Band minimum with Rashba spin–orbit coupling, in a hexagonal lattice with plane group p6

A spin-½ particle in the infinite plane has H = p² + 0.6 p₁σy − 0.6 p₂σx + V, where p₁ and p₂ are the components of −i∇ along ∇x and across it (on the side of ∇y), and

V = −0.8 C₁ − 0.8 C₂
C₁ = cos(2x − y) + cos(x − 2y) + cos(x + y)
C₂ = cos(3x − 2y) + cos(2x + y) + cos(x − 3y)

The coordinates are the phases bᵢ·r of the cell's reciprocal basis, so ∇² = ∂x² + ∂x∂y + ∂y², with energies in units of ħ²b₁²/2m. Reciprocal vectors G = (h, j) have integer entries, and |G|² = h² + hj + j². Bound its least energy E₁ over all Bloch vectors.

Bounds are rounded outwards (lower ones down, upper ones up), and squared distances are rounded up. Percentages come from the printed numbers.

Term by term, V ≥ v = −(0.8×3 + 0.8×3) = −4.8. First bound E₀, the least energy of p² + V, whose eigenfunction is positive and so fully symmetric.

function | t = p² | mean square
f₁ = 1 | 0 | 1
f₂ = cos x + cos y + cos(x − y) | 1 | 3/2
f₃ = cos(2x − y) + cos(x − 2y) + cos(x + y) | 3 | 3/2
f₄ = cos 2x + cos 2y + cos(2x − 2y) | 4 | 3/2
f₅ = cos(3x − y) + cos(2x − 3y) + cos(x + 2y) | 7 | 3/2
f₆ = cos(3x − 2y) + cos(2x + y) + cos(x − 3y) | 7 | 3/2
f₇ = cos 3x + cos 3y + cos(3x − 3y) | 9 | 3/2
f₈ = cos(4x − 2y) + cos(2x − 4y) + cos(2x + 2y) | 12 | 3/2
f₉ = cos(4x − y) + cos(3x − 4y) + cos(x + 3y) | 13 | 3/2
f₁₀ = cos 4x + cos 4y + cos(4x − 4y) | 16 | 3/2
f₁₁ = cos(5x − 3y) + cos(3x + 2y) + cos(2x − 5y) | 19 | 3/2

C₁f₁ = f₃
C₂f₁ = f₆
Vf₁ = −0.8 f₃ − 0.8 f₆
C₁f₃ = (3/2) f₁ + f₃ + f₇ + (1/2) f₈
C₂f₃ = (1/2) f₂ + (1/2) f₄ + (1/2) f₅ + (1/2) f₉ + (1/2) f₁₀ + (1/2) f₁₁
Vf₃ = −1.2 f₁ − 0.4 f₂ − 0.8 f₃ − 0.4 f₄ − 0.4 f₅ − 0.8 f₇ − 0.4 f₈ − 0.4 f₉ − 0.4 f₁₀ − 0.4 f₁₁

Orthogonal to f₁ and f₃, p² + V ≥ t + v ≥ 1 − 4.8 = −3.8. So E = −3.829 is a lower bound if the Schur complement of p² + V − E on f₁ and f₃ is nonnegative. Each other function lowers that by at most the product of its couplings over t + v − E, which leaves [[a, b], [b, c]], with
a = 3.829 − 0.96/6.029 ≥ 3.6697
c = 9.0435 − 0.24/0.029 − 0.24/3.029 − 0.24/6.029 − 0.96/8.029 − 0.24/11.029 − 0.24/12.029 − 0.24/15.029 − 0.24/18.029 ≥ 0.458
b = −1.2
As a > 0 and ac ≥ b², E₀ ≥ −3.829. From above, f₁ + u f₃ has energy (−2.4 u + 3.3 u²)/(1 + 1.5 u²), and u = 0.31 gives E₀ ≤ −0.373. More functions give −0.7938 ≤ E₀ ≤ −0.7937.

Without V the least energy is min [p² − 0.6 |p|] = −0.09, so E₁ ≥ −4.890. Multiplying the minimizing spinor plane wave by that eigenfunction gives E₁ ≤ E₀ − 0.09 ≤ −0.883. Completing squares, H = (p₁ + 0.3σy)² + (p₂ − 0.3σx)² − 0.18 + V. A gauge field, even a matrix one, can't bring the kinetic energy below that of the spinor's modulus, so this diamagnetic inequality gives E₁ ≥ E₀ − 0.18 ≥ −0.974. Or give a share s of p² to the spin terms and the rest to V, and add the two parts' least energies. These rows include the best of s = 0.1, 0.2, …, 0.9:

s | spin part ≥ | lattice part ≥ | E₁ ≥
0.2 | −0.450 | −1.100 | −1.550
0.4 | −0.225 | −1.498 | −1.723

V's symmetries, with the spin turned to match, and time reversal leave 1/6 of the zone, a triangle with corners Γ = (0, 0), K′ = (2/3, −1/3) and K = (1/3, 1/3). Keep 374 spinor waves, and use H ≥ p² − 0.6 |p| − 4.8 on the rest, with |p| ≥ |G| − max |k|, in a Schur complement at energy 0.4, to get a lower matrix. Cut the domain into cells, and let μ be the lower matrix's least eigenvalue at k, which is at most the lowest band there. For any point c, μ − |k − c|² is concave in k, so its least value at the corners bounds the whole cell. With rounded entries, eight triangles give E₁ ≥ −0.982:

corners | μ there | c | squared distance to c | least difference
Γ, (1/6, −1/12), (1/6, 1/6) | −0.953, −0.957, −0.960 | (0.1, 0.08) | 0.025, 0.021, 0.018 | −0.978
(1/6, −1/12), (1/3, −1/6), (1/6, 1/6) | −0.957, −0.960, −0.960 | (0.25, 0) | 0.021, 0.021, 0.021 | −0.981
(1/6, 1/6), (1/3, −1/6), (1/3, 1/12) | −0.960, −0.960, −0.960 | (0.25, 0) | 0.021, 0.021, 0.021 | −0.981
(1/6, 1/6), (1/3, 1/12), K | −0.960, −0.960, −0.958 | (0.25, 0.25) | 0.021, 0.021, 0.021 | −0.981
(1/3, −1/6), (1/2, −1/4), (1/2, 0) | −0.960, −0.959, −0.957 | (0.41, −0.09) | 0.018, 0.020, 0.025 | −0.982
(1/3, −1/6), (1/2, 0), (1/3, 1/12) | −0.960, −0.957, −0.960 | (0.4, −0.08) | 0.018, 0.025, 0.021 | −0.982
(1/3, 1/12), (1/2, 0), K | −0.960, −0.957, −0.958 | (0.4, 0.17) | 0.018, 0.022, 0.021 | −0.979
(1/2, −1/4), K′, (1/2, 0) | −0.959, −0.958, −0.957 | (0.58, −0.17) | 0.020, 0.021, 0.022 | −0.979

Ritz's value at (7/32, 3/16), found by the bisection below, gives E₁ ≤ −0.959464. The slack is the distance to the best upper bound, as a share of E₀ − E₁ ≈ 0.166. Now bisect the worst cell repeatedly, each half keeping its parent's bound if that is better. Here the corner values and distances aren't rounded.

method | E₁ ≥ | slack | time
diamagnetic | −0.974 | 8.8% | –
sharing, s = 0.2 | −1.550 | 356% | –
one triangle | −1.067 | 65% | 0.2 s
eight triangles | −0.981 | 13% | 2.3 s
30 triangles | −0.9649 | 3.3% | 8.7 s
120 triangles | −0.9606 | 0.68% | 34 s
500 triangles | −0.959530 | 0.040% | 130 s

So −0.959530 ≤ E₁ ≤ −0.959464. At Γ the band is at least −0.9525, so the minimum isn't there. The spin terms gain between 1.84 and 1.85 times what they do without V. At other couplings:

spin–orbit terms times | E₀ − E₁ | without V | a near-best k
0.5 | [0.041, 0.042] | 0.023 | (0.17, −0.08)
1 | [0.165, 0.166] | 0.090 | (0.22, 0.19)
1.5 | [0.367, 0.369] | 0.203 | (0.33, 0.33)